Two equal rooms joined by two doors

The hard box 0 < x < 22, 0 < y < 12 has a thin hard wall at x = 11, open for 1 < y < 6 and 7 < y < 9. Bound the lowest levels of the continuum −∇².

Bounds, including those on the lowest level's shift, are rounded outwards (lower ones down, upper ones up). Gaps and the shift come from the printed numbers.

Without the wall, the first levels are 157π²/17424 = 0.08893 and 265π²/17424 = 0.15011. With the doors shut, the first is 265π²/17424 = 0.15011. At energy E, the mode sin qy with q = mπ/12 has κ = √(q² − E), and with unit value at the wall and zero at both ends, its slope drops there by D = 2κ coth 11κ.

Weinstein's method lowers the levels by relaxing ψ = 0 on the wall to the single condition ∫gψ dy = 0. Take g = 1 on (0, 0.75), 6 on (0.75, 1), 12 on (6, 6.25), 5 on (6.25, 6.75), 9 on (6.75, 7), 8 on (9, 9.25) and 1 on (9.25, 12), so that G = ∫g sin qy dy = [1 + 5 cos(3q/4) − 6 cos(q) + 12 cos(6q) − 7 cos(25q/4) + 4 cos(27q/4) − 9 cos(7q) + 8 cos(9q) − 7 cos(37q/4) − cos(12q)]/q. At E = 0.128:

m | κ | D | G | G²/D ≤
1 | 0.243846i | −0.9861 | 10.394 | −109.5
2 | 0.3823 | 0.7649 | −4.682 | 28.7
3 | 0.6992 | 1.398 | −2.323 | 3.9
4 | 0.9842 | 1.9684 | 2.7349 | 3.8
5 | 1.259 | 2.518 | 7.808 | 24.3
6 | 1.5295 | 3.059 | −1.573 | 0.9
7 | 1.7973 | 3.595 | −3.680 | 3.8
8 | 2.0636 | 4.127 | 7.341 | 13.1
9 | 2.329 | 4.658 | 5.435 | 6.4
10 | 2.5934 | 5.187 | −5.229 | 5.3

The later terms add at most 16.1, for a total of at most −3.2. A negative total means that the constraint removes the one level below E, so λ₁ ≥ 0.128. From above, let ψ solve −∇²ψ = Eψ in each room. Across the doors it is piecewise linear, with 0 at the ends and 3 at 1.5, 6 at 3.5, 4 at 5.5, 2 at 7.5, 2 at 8 and 2 at 8.5. Its transform is F = [−6 sin(q) + 9/2 sin(3q/2) + 5/2 sin(7q/2) + 7 sin(11q/2) − 8 sin(6q) − 4 sin(7q) + 4 sin(15q/2) + 4 sin(17q/2) − 4 sin(9q)]/q². At E = 0.132:

m | κ | D | F | F²D ≤
1 | 0.25191i | −1.297 | 18.522 | −444.9
2 | 0.3770 | 0.7544 | 13.556 | 138.7
3 | 0.6963 | 1.393 | 3.898 | 21.2
4 | 0.9822 | 1.964 | −2.654 | 13.9
5 | 1.2576 | 2.515 | −5.992 | 90.3
6 | 1.528 | 3.056 | 0.148 | 0.1
7 | 1.796 | 3.592 | 1.787 | 11.5
8 | 2.0626 | 4.125 | −3.652 | 55.1
9 | 2.328 | 4.656 | −1.617 | 12.2
10 | 2.5927 | 5.185 | 1.316 | 9.0

The later terms add at most 64.3, for a total of at most −28.6. This has the sign of ∫|∇ψ|² − Eψ², so λ₁ ≤ 0.132. With several functions of each kind the sums become matrices, whose negative eigenvalues count the levels. The first row below starts afresh, with a constant g on each piece of wall and a single hat function in each door, and later rows subdivide these, most finely near the wall's tips. Levels that the first row already fixes to within 0.05% are left out.

functions g, ψ | λ₁ | λ₃ | λ₄ | λ₅ | λ₁'s gap/shift | time
3, 2 | 0.1266 to 0.1355 | 0.291 to 0.311 | 0.345 to 0.356 | 0.3557 to 0.3598 | 43% | 0.1 s
11, 10 | 0.1287 to 0.1304 | 0.2951 to 0.2989 | 0.3519 to 0.3541 | 0.3557 to 0.3558 | 8.2% | 0.3 s
22, 20 | 0.12921 to 0.12959 | 0.2960 to 0.2969 | 0.3526 to 0.3532 | 0.3557 to 0.3558 | 1.8% | 0.4 s
47, 42 | 0.129365 to 0.129404 | 0.2963 to 0.2965 | 0.3528 to 0.3530 | 0.3557 to 0.3558 | 0.19% | 0.9 s

The shift of λ₁ from the shut room is 0.02070 to 0.02075, and the table divides by the first. This shift is also the splitting from the lowest odd state, since that ignores the doors.